Weighted clusters for the SU(3) Heisenberg model on the bilayer martini lattice, J = (1, 1, 1, 1)

SU(3) spins, each with three colours, sit on the infinite bilayer martini lattice. Its 2D cell has eight sites (A1 to A6, B1, B2), and B1(0,−1) is B1 shifted by (0,−1) cells. Each cell's 16 bonds form four symmetry classes:
class 1, J₁ = 1: A1–A2, A1–A4, A2–A4, A3–A5, A3–A6, A5–A6 (in a layer, making triangles)
class 2, J₂ = 1: A1–B1(0,−1), A2–B1(−1,0), A3–B2(−1,0), A4–B1, A5–B2, A6–B2(0,−1) (in a layer, making three-arm stars)
class 3, J₃ = 1: A1–A6, A2–A3, A4–A5 (rungs, making dimers)
class 4, J₄ = 1: B1–B2 (rungs, making dimers)
H = Σ J Pᵢⱼ counts each bond once. Pᵢⱼ swaps two sites' colours. Bound the ground-state energy per site, e.

Bounds are rounded outwards (lower ones down, upper ones up). Unless stated otherwise, gaps and percentages come from the printed numbers.

Let p₁, p₂, p₃, p₄ be the means of ⟨P⟩ over each class. Then e = 0.75 p₁ + 0.75 p₂ + 0.375 p₃ + 0.125 p₄. The contents of Young diagrams with at most three rows show 2p₁ + p₂ + p₃ ≥ −2 on a four-arm star (A1, A2, A4, A6, B1(0,−1)) and 3p₂ + p₄ ≥ −2 on a four-arm star (B1, A4, B2, A1(0,1), A2(1,0)). Multiplying by 0.375 and 0.125 and summing gives e ≥ −1.0000.

Any state bounds e from above. These repeat a unit along the given cell vectors, perhaps with commuting or disjoint gates on top, so that interval arithmetic can evaluate them on the infinite lattice.
optimized unit | repeated by | e ≤
16 unentangled spins | (1,0) (1,−2) | 10⁻⁶
one 10-site, one 8-site and one 6-site cluster | (1,1) (1,−2) | −0.6470
one 10-site, one 8-site and one 6-site cluster joined by six 3-site gates | (1,1) (1,−2) | −0.6968

For Anderson's cluster bound, spread one cell's total couplings, 6 for p₁, 6 for p₂, 3 for p₃ and 1 for p₄, over the matching terms in a cluster, to make an operator W. Averaged over its symmetry copies, ⟨W⟩ = 8e in the ground state, so e ≥ λ/8 for its lowest eigenvalue λ. The weights can be tuned, and other terms added with weights that cancel over equivalent places, since neither changes that average. These are four of 21 clusters tried with tuned weights, each the best trade-off of bound and simplicity in its size range, except III, picked as a weaker contrast:
I, a class-3 bond with five of its six neighbours: A1, A6, B1(0,−1), B2(0,−1), A2, A3, A4
II, a class-1 bond with its five neighbours and two further sites: A1, A2, A4, A3, A6, B1(−1,0), B1(0,−1), B2(−1,0), B2(0,−1)
III, A1 with three of its four neighbours and five further sites: A1, B1(0,−1), B2(0,−1), A2, A4, A3, A5, A4(0,−1), A2(1,−1)
IV, A1 with its four neighbours and six further sites: A1, B1(0,−1), A6, A2, A4, A3, A5, B1, B1(−1,0), B2, B2(−1,0)

The table has certified lower bounds on e, with the number of free weights in brackets. The gap is from a row's best bound to the best trial state's energy, relative to 1.3635, that state's depth below the infinite-temperature energy 2/3.
cluster | sites | bonds by class | equal weights | tuned weights | added pair terms | added three-site terms | gap | seconds
I | 7 | 4+2+2+1 | −1.1641 | −1.0121 (5) | −0.9887 (13) | −0.9692 (34) | 20% | 0.4
II | 9 | 4+4+2+2 | −1.0340 | −0.9243 (3) | −0.8862 (10) | −0.8808 (32) | 13% | 2
III | 9 | 4+3+2+1 | −1.1661 | −1.0616 (3) | −1.0152 (8) | −0.9876 (19) | 21% | 1
IV | 11 | 6+5+3+2 | −0.8951 | −0.8613 (6) | −0.8493 (21) | not run | 11% | 9
On IV, tuned weights close 17% of the gap from −0.8951 and added pair terms 6.1%. The 7 sites of I beat the 9 of III by 0.0184.

Number the sites of IV from 1 to 11. Each row's terms share its weight evenly.
for | terms | equal weight | mean in a ground state of that W | tuned weight
p₁ | 1–4, 1–5 | 2 | −0.238 | 3.4
p₁ | 3–6, 3–7 | 2 | −0.515 | 0.6
p₁ | 4–5 | 1 | −0.654 | 1.6
p₁ | 6–7 | 1 | −0.716 | 0.4
p₂ | 1–2 | 1.2 | −0.784 | 1.1
p₂ | 4–9, 5–8 | 2.4 | −0.580 | 3.6
p₂ | 6–11, 7–10 | 2.4 | −0.445 | 1.3
p₃ | 1–3 | 1 | −0.396 | 0.5
p₃ | 4–6, 5–7 | 2 | 0.024 | 2.5
p₄ | 8–10, 9–11 | 1 | −0.534 | 1
Equal weights let p₁ be −0.716 on 6–7 but −0.238 on the equivalent 1–4. Tuning gives these two terms the weights 0.40 and 1.7, and both means become −0.537 in a mixture of the tuned W's lowest states. For the Young diagrams [4,4,3], [5,3,3], [5,4,2], [6,3,2], [6,4,1], W's lowest levels are −6.8906, −6.8489, −6.7632, −6.4490, −6.0554, and no other sector goes below the least of them. With these rounded weights, interval Cholesky factorization proves W ≥ −6.8907, so e ≥ −0.8614. The table's −0.8613 comes from a separate certificate, with the weights tuned to seven decimals.

That optimum still tells apart operators that the lattice makes equivalent. Added terms equalize the sets (a), (b) and (c) in turn, each the best of up to four tried, using ten of the 15 further free weights.
set | added terms | mean just before its turn | weight
(a) | P on 1–8, 1–9 | 0.530 | 0.16
(a) | P on 2–4, 2–5 | 0.463 | 0.51
(a) | P on 3–10, 3–11 | 0.545 | −0.18
(a) | P on 4–8, 5–9 | 0.342 | 0.02
(a) | P on 6–10, 7–11 | 0.283 | −0.51
(b) | P on 2–3 | −0.001 | −0.09
(b) | P on 4–11, 5–10 | 0.337 | 0.23
(b) | P on 6–9, 7–8 | 0.390 | −0.14
(c) | P on 1–10, 1–11 | 0.234 | 0.08
(c) | P on 2–6, 2–7 | 0.242 | 0.04
(c) | P on 3–8, 3–9 | 0.198 | −0.25
(c) | P on 4–10, 5–11 | 0.278 | 0.26
(c) | P on 6–8, 7–9 | 0.251 | −0.13
The ten earlier weights are now 2.95, 0.37, 1.85, 0.83, 1.08, 3.29, 1.63, 0.5, 2.5, 1. With this rounding, W ≥ −6.8031, so e ≥ −0.8504, a gain of 0.011. With unrounded weights, the three steps bring 66%, 24% and 10% of the gain. The table's −0.8493 comes from a separate certificate, with all 21 free weights tuned to seven decimals.

The best lower bound is the table's entry for IV with added pair terms, whose certificate isn't printed. So −0.8493 ≤ e ≤ −0.6968, which is 0.6968 to 0.8493 below the unentangled state's 0. Diagonalizing 8 sites with periods (1,0) (0,1) gives an uncertified −0.6124, which the upper bound rules out for the infinite lattice.
uncertified mean | optimum of cluster IV | best trial state | difference × coefficient in e
p₁ | −0.5403 | −0.7767 | −0.1773
p₂ | −0.4789 | −0.0482 | 0.3230
p₃ | −0.0515 | −0.0254 | 0.0098
p₄ | −0.5241 | −0.5488 | −0.0031
The last column adds up to 0.1524, which differs from cluster IV's gap of 0.1525 owing to rounding.

Retuning cluster II, without added terms, at other values of J₄ gives these bounds, beside its uncertified means:
J₄ | e ≥ | p₁ | p₂ | p₃ | p₄
0.25 | −0.9130 | −0.37 | −0.71 | −0.29 | 0.31
0.5 | −0.9113 | −0.42 | −0.67 | −0.23 | −0.04
0.75 | −0.9153 | −0.46 | −0.63 | −0.20 | −0.21
1.25 | −0.9377 | −0.55 | −0.52 | −0.15 | −0.49
1.5 | −0.9544 | −0.59 | −0.48 | −0.13 | −0.58
2 | −0.9945 | −0.63 | −0.41 | −0.11 | −0.69